Is there a gap in a dipole-conserving chain of thin-torus type?

Each site of an infinite chain has the states |0⟩, |1⟩, and H = Σhᵢ, where hᵢ acts on 4 consecutive sites as P₁ + (1/4)P₂, with orthogonal projectors on
P₁: 3|0110⟩ − 2|1001⟩
P₂: the span of |0101⟩, |0111⟩, |1010⟩, |1011⟩, |1101⟩, |1110⟩, |1111⟩
Bound Δ, the infimum of the positive spectrum over all finite defects and domain walls between zero-energy states.

All bounds are rounded outwards (lower ones down, upper ones up). The percentage width comes from the printed bounds, as does the percentage after “at least”, which is rounded down.

The moves conserve the count N(1). Up to period 3, the repeating pattern on which no term acts is 0.

Upper bounds. H maps a finite defect in such patterns only to other shapes and positions of it, and any positive level among these is at least Δ. A search of hundreds of defects for low levels gave these examples:
- …000 11 000… and …000 1001 000… form a closed class, which stays in place. On it 13H = [[9,−6], [−6,4]]. Here there is 1 zero mode, and the next level is 1.
- …000 1011 000…, …000 11001 000… and …000 100101 000… form a closed class, which stays in place. On it 26H = [[31,−12,0], [−12,26,−12], [0,−12,21]]. Here the lowest level is (26 − √313)/26 ≤ 0.3196.
- …000 1100011 000…, …000 10010011 000…, …000 11001001 000…, …000 10001101 000…, …000 10110001 000… and …000 100101001 000… form a closed class, which stays in place. On it 26H = [[36,−12,−12,0,0,0], [−12,34,0,−12,0,−12], [−12,0,34,0,−12,−12], [0,−12,0,31,0,0], [0,0,−12,0,31,0], [0,−12,−12,0,0,29]]. Here the lowest level is at most 0.232938, a root of 8788x⁴ − 43940x³ + 72839x² − 45217x + 7110.

On 5 sites, h₁+h₂ splits the strings on which it acts into connected classes:
00101 (and 3 more with this spectrum): 1/4
00110 01001 (and 1 more with this spectrum): [[9,−6], [−6,4]]/13, eigenvalues 0, 1
01010 (and 10 more with this spectrum): 1/2
01101 10011 (and 1 more with this spectrum): [[49,−24], [−24,16]]/52, characteristic polynomial 52x² − 65x + 4, eigenvalues 0.0649, 1.19

On 7 sites, h₁+h₂+h₃+h₄ has these lowest classes:
0000101 (and 7 more with this spectrum): 1/4
0001101 0010011 (and 1 more with this spectrum): [[49,−24], [−24,16]]/52, characteristic polynomial 52x² − 65x + 4, eigenvalues 0.0649, 1.19
0010110 0011001 0100101 (and 1 more with this spectrum): [[62,−24,0], [−24,52,−24], [0,−24,29]]/52, characteristic polynomial 1352x³ − 3718x² + 2689x − 395, eigenvalues 0.196, 0.899, 1.65
0011010 0100110 0101001 (and 1 more with this spectrum): [[31,−12,0], [−12,26,−12], [0,−12,21]]/26, characteristic polynomial (x − 1)(676x² − 1352x + 363), eigenvalues (26 − √313)/26, 1, (26 + √313)/26
0011011 0100111 (and 1 more with this spectrum): [[62,−24], [−24,29]]/52, characteristic polynomial 104x² − 182x + 47, eigenvalues 0.315, 1.44
0101101 0110011 1001011 (and 1 more with this spectrum): [[75,−24,0], [−24,52,−24], [0,−24,42]]/52, characteristic polynomial 1352x³ − 4394x² + 4041x − 927, eigenvalues 0.345, 1.10, 1.80
0110101 1001101 1010011 (and 1 more with this spectrum): [[75,−24,0], [−24,65,−24], [0,−24,29]]/52, characteristic polynomial 10816x³ − 35152x² + 31132x − 6267, eigenvalues 0.285, 1.08, 1.89

A short certificate, checked exactly, is M = 0.15{h₁,h₂} + 0.22{h₂,h₃} + 0.3{h₃,h₄} + 0.2{h₄,h₅} + 0.13{h₅,h₆} + 0.3{h₁,h₃} + 0.18{h₂,h₄} + 0.18{h₃,h₅} + 0.34{h₄,h₆} + 0.3{h₁,h₄} + 0.44{h₂,h₅} + 0.26{h₃,h₆} + 0.5{h₁,h₅} + 0.5{h₂,h₆} + {h₁,h₆} + ΣᵢΣ_P aᵢ(P) g(P) Pᵢ ≥ 0, where h = Σg(P) P:
projector | g | a₁, a₂, a₃, a₄, a₅, a₆ | g − Σa
P₁ | 1 | 0.15, 0.2, 0.1, 0.1, 0.2, 0.13 | 0.12
P₂ | 1/4 | 0.04, −0.06, 0.08, 0.08, −0.05, 0.04 | 0.12
The anticommutators have total weight 1 at each distance up to 5, as in H², and farther terms commute and have products ≥ 0. So the translates of M add up to at most H² − 0.12H, and Δ ≥ 0.12.

Lower bounds. Let εₘ be the least nonzero level of m consecutive terms with open ends. Terms more than 3 apart commute, so their products are ≥ 0, and ‖h‖ ≤ 1. Squaring the block and adding its translates, as Knabe did, then gives Δ ≥ (mεₘ − 3²)/(m − 3), which no length below makes positive. More flexibly, a semidefinite program makes Σᵢⱼhᵢhⱼ/(m − |i − j|) − γΣhᵢ/m + Y⊗1 − 1⊗Y ≥ 0 on the block, where Y acts on the excited states of m − 1 terms, within each class of strings that they connect. Over all translates Y cancels and only distant products are missing, so H² ≥ γH and Δ ≥ γ.
m | largest matrix | εₘ ≥ | in the class of | unknowns in Y | γ | seconds
4 | 3 | 0.0649 | 0001101 | 58 | 0.0875 | 0.3
5 | 6 | 0.0471 | 01100011 | 138 | 0.157 | 0.5
6 | 6 | 0.0471 | 001100011 | 327 | 0.196 | 2
7 | 10 | 0.0471 | 0001100011 | 760 | 0.218 | 4
8 | 10 | 0.0471 | 00001100011 | 1756 | 0.232937 | 9.8
9 | 20 | 0.0471 | 000001100011 | – | not run | 1

What mattered at m = 8. Each version of that inequality is limited by a worst block state (uncertified), whose products at distance 0, 1, … add up to about the best γ, in units of its energy. With Y = 0 it has 35, 12, ≈0, 3, 3, ≈0, 12, 35% of its energy on successive terms (averaged over degenerate states), whereas Y forces equal shares.
version | % of its energy in the leading parts of h | products by distance | γ
Y = 0 | P₂: 70, P₁: 30 | 0.477, −0.395, ≈0, −0.116, ≈0, ≈0, ≈0, ≈0 | none
no products beyond distance 3 | P₂: 78, P₁: 22 | 0.417, 0.123, −0.174, −0.226 | 0.140
full | P₂: 80, P₁: 20 | 0.403, 0.136, −0.139, −0.171, ≈0, 0.004, ≈0, ≈0 | 0.232937

So 0.232937 ≤ Δ ≤ 0.232938, a width of under 0.001% of the upper bound. The level ε₉ ≤ 0.0472, with 40, 9, ≈0, ≈0, 2, ≈0, ≈0, 9, 40% of its energy on successive terms (averaged over its degenerate states), lies at least 79% below Δ: the ends put it inside the bulk gap.